Bounds on the magnetization curve of the mixed-spin (1, 1/2) Heisenberg antiferromagnet on the triangle-decorated martini lattice, J = (1/3, 1/2, 1, 1/2, 1/2)

Spins 1 (A sites) and 1/2 (B, C and D sites) sit on the infinite martini lattice with an extra site joined to both ends of every bond. Its 2D cell has ten sites (A1 to A3, B, C1 to C3, D1 to D3), and B(0,−1) is B shifted by (0,−1) cells. Each cell's 18 bonds form five symmetry classes:
class 1, J₁ = 1/3: A1–A2, A1–A3, A2–A3 (original bonds, making triangles)
class 2, J₂ = 1/2: A1–C1, A1–C3, A2–C1, A2–C2, A3–C2, A3–C3 (making hexagons)
class 3, J₃ = 1: A1–B(0,−1), A2–B, A3–B(−1,0) (original bonds, making three-arm stars)
class 4, J₄ = 1/2: A1–D3(0,−1), A2–D1, A3–D2 (making dimers)
class 5, J₅ = 1/2: B–D1, B–D2(1,0), B–D3 (making three-arm stars)
H = Σ J Sᵢ·Sⱼ − h Σ Sᶻᵢ counts each bond once, with ħ = 1. Bound the ground-state energy per site e at every h ≥ 0, and the field h* at which all spins become polarized.

Decimal bounds and ranges are rounded outwards (lower ends down, upper ends up). Gaps and the trial energy's size come from the rounded bounds.

Let c₁, c₂, c₃, c₄, c₅ be the mean of ⟨S·S⟩ over each class, and m that of ⟨Sᶻ⟩, which by site letter is m = (3/10)m(A) + (1/10)m(B) + (3/10)m(C) + (3/10)m(D). Then e = (1/10)c₁ + (3/10)c₂ + (3/10)c₃ + (3/20)c₄ + (3/20)c₅ − hm. A piece with total spin T has Tᶻ ≤ T, so any rising line under its levels, plotted against T, is an operator inequality in Tᶻ. Averaged over the piece's symmetry copies, it holds for these means in any state. S₁, S₂, … are a piece's spins as listed, and a sum of spins shares its letter with its quantum number.

The bond A1–A2 has levels −2, −1, 1 at T = 0, 1, 2, so c₁ ≥ max[−2, 2m(A) − 2, 4m(A) − 3].
The bond C1–A1 has levels −1, 1/2 at T = 1/2, 3/2, so c₂ ≥ max[−1, (3/2)m(A) + (3/2)m(C) − 7/4].
The bond B(0,−1)–A1 likewise gives c₃ ≥ max[−1, (3/2)m(A) + (3/2)m(B) − 7/4].
The bond D3(0,−1)–A1 likewise gives c₄ ≥ max[−1, (3/2)m(A) + (3/2)m(D) − 7/4].
The bond B–D1 has levels −3/4, 1/4 at T = 0, 1, so c₅ ≥ max[−3/4, m(B) + m(D) − 3/4].
(a) On the bow tie {A1, C1, A2, B(0,−1), D3(0,−1)}, K = S₂+S₃, L = S₄+S₅, M = K+L and T = S₁+M give 2S₁·M + 3S₄·S₅ + 2S₂·S₃ = T(T+1) − M(M+1) + (3/2)L(L+1) + K(K+1) − 7. Its lowest level for each T is −25/4, −21/4, −1/4, 27/4 at T = 1/2, 3/2, 5/2, 7/2, and Tᶻ averages to 2m(A) + m(B) + m(C) + m(D). So
  2c₁ + 4c₂ + 2c₃ + 2c₄ + 3c₅ ≥ max[−25/4, 2m(A) + m(B) + m(C) + m(D) − 27/4, 10m(A) + 5m(B) + 5m(C) + 5m(D) − 51/4, 14m(A) + 7m(B) + 7m(C) + 7m(D) − 71/4].
(b) On the three-arm star {B, A2, A1(0,1), A3(1,0)}, K = S₂+S₃+S₄ and T = S₁+K give S₁·K = (1/2)T(T+1) − (1/2)K(K+1) − 3/8. Its lowest level for each T is −1, −3/2, −2, 3/2 at T = 1/2, 3/2, 5/2, 7/2, and Tᶻ averages to 3m(A) + m(B). So
  3c₃ ≥ max[−2, (21/2)m(A) + (7/2)m(B) − 43/4].
(c) On the three-arm star {A1, C1, C3, D3(0,−1)}, K = S₂+S₃+S₄ and T = S₁+K give S₁·K = (1/2)T(T+1) − (1/2)K(K+1) − 1. Its lowest level for each T is −5/2, −1, 3/2 at T = 1/2, 3/2, 5/2, and Tᶻ averages to m(A) + 2m(C) + m(D). So
  2c₂ + c₄ ≥ max[−5/2, (3/2)m(A) + 3m(C) + (3/2)m(D) − 13/4, (5/2)m(A) + 5m(C) + (5/2)m(D) − 19/4].
(d) On the three-arm star {B, D1, D3, A2}, K = S₂+S₃+S₄ and T = S₁+K give S₁·K = (1/2)T(T+1) − (1/2)K(K+1) − 3/8. Its lowest level for each T is −1, −3/2, 1 at T = 1/2, 3/2, 5/2, and Tᶻ averages to m(A) + m(B) + 2m(D). So
  c₃ + 2c₅ ≥ max[−3/2, (5/2)m(A) + (5/2)m(B) + 5m(D) − 21/4].

Minimizing e under these, with c₁ ≤ 1, c₂ ≤ 1/2, c₃ ≤ 1/2, c₄ ≤ 1/2, c₅ ≤ 1/4, |m(A)| ≤ 1, |m(B)| ≤ 1/2, |m(C)| ≤ 1/2 and |m(D)| ≤ 1/2, gives a broken line:
h | optimal c₁, c₂, c₃, c₄, c₅ | optimal m(A), m(B), m(C), m(D) | e ≥
0 to 1/2 | 5/12, −3/4, −2/3, −1, −1/4 | 0, 0, 0, 1/2 | −137/240 − (3/20)h
1/2 to 5/8 | 5/18, −1, −2/3, −1/2, 5/36 | 1/3, 7/18, −1/6, 1/2 | −379/720 − (43/180)h
5/8 to 3/4 | 1/3, −1, −2/3, −1/3, 1/36 | 4/9, 5/18, −1/6, 1/2 | −41/80 − (47/180)h
3/4 to 5/4 | −4/3, 0, −2/3, −1, 1/4 | 0, 1/2, 1/2, 1/2 | −107/240 − (7/20)h
5/4 to 115/56 | −34/27, 5/27, −2/3, −4/9, −5/12 | 10/27, −13/54, 1/2, 1/2 | −863/2160 − (209/540)h
115/56 to 155/72 | −1, 1/4, −2/3, −1/4, −5/12 | 1/2, −4/15, 1/2, 1/2 | −13/40 − (127/300)h
155/72 to 395/168 | −1/3, 1/3, −2/3, 0, −5/12 | 2/3, −1/6, 1/2, 1/2 | −47/240 − (29/60)h
395/168 to 31/8 | −7/36, 101/288, −2/3, 5/96, −5/36 | 101/144, 1/48, 1/2, 1/2 | −733/5760 − (41/80)h
31/8 to 89/18 | 5/9, 4/9, −2/3, 1/3, −5/36 | 8/9, −1/6, 1/2, 1/2 | 13/720 − (11/20)h
above 89/18 | 1, 1/2, 1/2, 1/2, 1/4 | 1, 1/2, 1/2, 1/2 | 41/80 − (13/20)h
As e is concave in h, and its slope is at least −13/20, only the corners need proof, each by a positive combination of the inequalities. For example:
  h = 0: e = (1/20)(2c₁ + 4c₂ + 2c₃ + 2c₄ + 3c₅) + (1/5)c₃ + (1/20)(2c₂ + c₄) ≥ −5/16 − 2/15 − 1/8 = −137/240
  h = 115/56: e = (1/14)(−m(C)) + (27/112)(−m(D)) + (1/56)(c₁ − 2m(A)) + (23/560)(2c₁ + 4c₂ + 2c₃ + 2c₄ + 3c₅ − 10m(A) − 5m(B) − 5m(C) − 5m(D)) + (229/1120)c₃ + (19/560)(4c₂ + 2c₄ − 5m(A) − 10m(C) − 5m(D)) + (3/224)(c₃ + 2c₅) ≥ −1/28 − 27/224 − 1/28 − 1173/2240 − 229/1680 − 361/1120 − 9/448 = −4013/3360
  h = 89/18: e = (11/15)(−m(C)) + (11/15)(−m(D)) + (1/10)(c₁ − 4m(A)) + (1/15)(2c₃ − 3m(A) − 3m(B)) + (11/720)(6c₃ − 21m(A) − 7m(B)) + (3/40)(4c₂ + 2c₄ − 5m(A) − 10m(C) − 5m(D)) + (3/80)(2c₃ + 4c₅ − 5m(A) − 5m(B) − 10m(D)) ≥ −11/30 − 11/30 − 3/10 − 7/30 − 473/1440 − 57/80 − 63/160 = −389/144

Trial states give upper bounds. In the cone state the spins have azimuth 0° at A1, 120° at A2, 240° at A3, 300° at B, 240° at C1, 0° at C2, 120° at C3, 300° at D1, 60° at D2, 300° at D3, advancing by 240° and 120° per cell along the axes, and one polar angle θ. So e ≤ −(5/16) sin²θ + (41/80) cos²θ − (13/20)h cos θ, which is least at cos θ = (13/33)h, up to 1.
State 1 has B down and the rest up: c₁ = 1, c₂ = 1/2, c₃ = −1/2, c₄ = 1/2, c₅ = −1/4 and m = 11/20, so e ≤ 11/80 − (11/20)h.
State 2 has all spins up: c₁ = 1, c₂ = 1/2, c₃ = 1/2, c₄ = 1/2, c₅ = 1/4 and m = 13/20, so e ≤ 41/80 − (13/20)h.

The pieces are added one at a time below. Gaps are relative to 0.312, the size of the trial energy at h = 0. The last column is what the inequalities allow once e is at most the trial energy, before that is rounded.
h | e ≥ from bonds | with (a) | with (b) | with (c) | with (d) | e ≤ | gap | m over its saturated value
0 | −1.063 | −0.663 | −0.596 | −0.571 | −0.571 | −0.312 (cone) | 83% | ≤ 0.67
1 | −1.313 | −0.963 | −0.896 | −0.796 | −0.796 | −0.440 (cone) | 114% | ≤ 0.89
2 | −1.613 | −1.313 | −1.246 | −1.180 | −1.174 | −0.962 (state 1) | 68% | 0.32 to 0.91
3 | −1.963 | −1.774 | −1.710 | −1.677 | −1.665 | −1.512 (state 1) | 49% | 0.55 to 0.95
4 | −2.350 | −2.302 | −2.257 | −2.224 | −2.182 | −2.087 (state 2) | 30% | 0.70 to 1.00

Above h = 89/18 the lower bound equals the polarized state's energy, so h* ≤ 89/18. The cone is lower than that state up to h = 33/13. Small tilts εu, with u = −2, −2, 2, 9, 1, 0, 0, 0, 0, 0 on A1, A2, A3, B, C1, C2, C3, D1, D2, D3 and reversed with each step along the first axis, do better. As Σ(uᵢ − uⱼ)² is 32, 34, 363, 12 and 243 by class, they change a cell's energy by ε²/2 times hΣSᵢuᵢ² − ΣJSᵢSⱼ(uᵢ − uⱼ)² = 53h − 5617/24, which is negative for h < 5617/1272. So 4.415 ≤ h* ≤ 4.945.